Quantum Max Cut on a graph with 7 vertices and 13 edges

On 7 qubits, hᵢⱼ = (1 − SWAPᵢⱼ)/2 projects on a singlet. Bound the top eigenvalue λ of Σ hᵢⱼ over the 13 edges 1–2, 1–6, 2–3, 2–5, 3–4, 3–5, 3–6, 3–7, 4–5, 4–6, 5–6, 5–7, 6–7.

Bounds are rounded outwards (lower ones down, upper ones up). Percentages come from the printed bounds, and the share of λ that the matching achieves is rounded down.

Any state's score bounds λ from below. A maximum cut, {1,3,5} | {2,4,6,7}, misses 3–5, 4–6, 6–7, and scores 10/2 as a product state. Singlets on the matching 1–6, 3–7, 4–5 leave 1/4 on the other edges, and score 3 + 10/4 = 5.5.

From above, a star of d edges has Σh ≤ (d+1)/2, so the positive parts of 2⟨h⟩ − 1 form a fractional matching. Its dual, yᵢ + yⱼ ≥ 1 with y = 1/2 on every vertex, gives λ ≤ (13 + 3.5)/2 = 8.25.

Squares of Hermitian operators are nonnegative, and expand by h² = h and {hᵢⱼ, hᵢₖ} = (hᵢⱼ + hᵢₖ − hⱼₖ)/2. Images are under the 4 symmetries generated by (4 7) and (3 5).
  (3 − 2(h₁₂ + h₁₆))² = 9 − 6(h₁₂ + h₁₆) − 2h₂₆, weight 15
  (2 − (h₁₂ + h₂₃ + h₂₅))² = 4 − 2(h₁₂ + h₂₃ + h₂₅) − 0.5(h₁₃ + h₁₅ + h₃₅), weight 36
  (8 − 3(h₂₃ + h₃₆) − 4(h₃₄ + h₃₇) − 5h₃₅)² = 64 − 15(h₂₃ + h₃₆) − 18(h₃₄ + h₃₇) − 20h₃₅ − 6(h₂₄ + h₂₇ + h₄₆ + h₆₇) − 7.5(h₂₅ + h₅₆) − 4.5h₂₆ − 10(h₄₅ + h₅₇) − 8h₄₇, weight 4, 2 images
  (2 − (h₃₄ + h₄₅ + h₄₆))² = 4 − 2(h₃₄ + h₄₅ + h₄₆) − 0.5(h₃₅ + h₃₆ + h₅₆), weight 19, 2 images
  (7 − 3(h₁₆ + h₄₆ + h₆₇) − 2(h₃₆ + h₅₆))² = 49 − 18(h₁₆ + h₄₆ + h₆₇) − 13(h₃₆ + h₅₆) − 3(h₁₃ + h₁₅ + h₃₄ + h₃₇ + h₄₅ + h₅₇) − 4.5(h₁₄ + h₁₇ + h₄₇) − 2h₃₅, weight 4
The weighted sum is ≥ 0, with constant 15×9 + 36×4 + 2×4×64 + 2×19×4 + 4×49 = 1139. Dropping non-edges, each coefficient of −h should reach 162:
  1–2: 15×6 + 36×2 = 162
  1–6: 15×6 + 4×18 = 162
  2–3, 2–5: 36×2 + 4×15 + 4×7.5 = 162
  3–4, 3–7, 4–5, 5–7: 4×18 + 4×10 + 19×2 + 4×3 = 162
  3–5: 36×0.5 + 2×4×20 + 2×19×0.5 + 4×2 = 205
  3–6, 5–6: 4×15 + 4×7.5 + 2×19×0.5 + 4×13 = 161, short by 1 each
  4–6, 6–7: 2×4×6 + 19×2 + 4×18 = 158, short by 4 each
Since h ≤ 1, λ ≤ (1139 + 10)/162 < 7.0926.

Diagonalization certifies 6.55954 ≤ λ ≤ 6.55955. Measured from the lower end, the stars are 26% off and these squares 8.1%. At level k of a hierarchy, a semidefinite program finds the best sum of squares of degree-k polynomials in Paulis or swaps:
  Pauli level 1 (12 moments): λ ≤ 8.6911, 32% off
  swap level 1 (53 moments): λ ≤ 6.6490, 1.4% off
  Pauli level 2 (53 moments): λ ≤ 6.5874, 0.42% off
  swap level 2 (89 moments, 0.4 s): λ ≤ 6.55955, <0.001% off

Uncertified ⟨h⟩ at swap level 1 (in brackets, the top eigenstate), for one edge of each symmetry class: 0.64 (0.58) on 1–2, 0.77 (0.83) on 1–6, 0.65 (0.66) on 2–3, 0.60 (0.60) on 3–4, 0.02 (0.00) on 3–5, 0.39 (0.47) on 3–6, 0.37 (0.26) on 4–6. The relaxation puts 7.661 on the 21 pairs within {1…7}, where a total spin ≥ 1/2 allows (7 − 1)(7 + 3)/8 = 7.5. That constraint alone gives 6.5956, closing 60% of the gap.

Total spin 7/2 scores 0. For each lower total spin S, the top eigenvalue, and its bound from swap level 1 with ⟨hS²⟩ = S(S+1)⟨h⟩ imposed:
  S = 5/2, irrep [6,1], dimension 7 − 1 = 6: x/2 ≈ 3.243, where x⁴ − 17x³ + 101x² − 243x + 196 = 0; bound 3.244
  S = 3/2, irrep [5,2], dimension 21 − 7 = 14: 5.430; bound 5.441
  S = 1/2, irrep [4,3], dimension 35 − 21 = 14: 6.560; bound 6.572
Only S = 1/2 has a bound reaching λ.

By the printed squares alone, the matching achieves 5.5/7.0926 ≥ 77.5% of λ.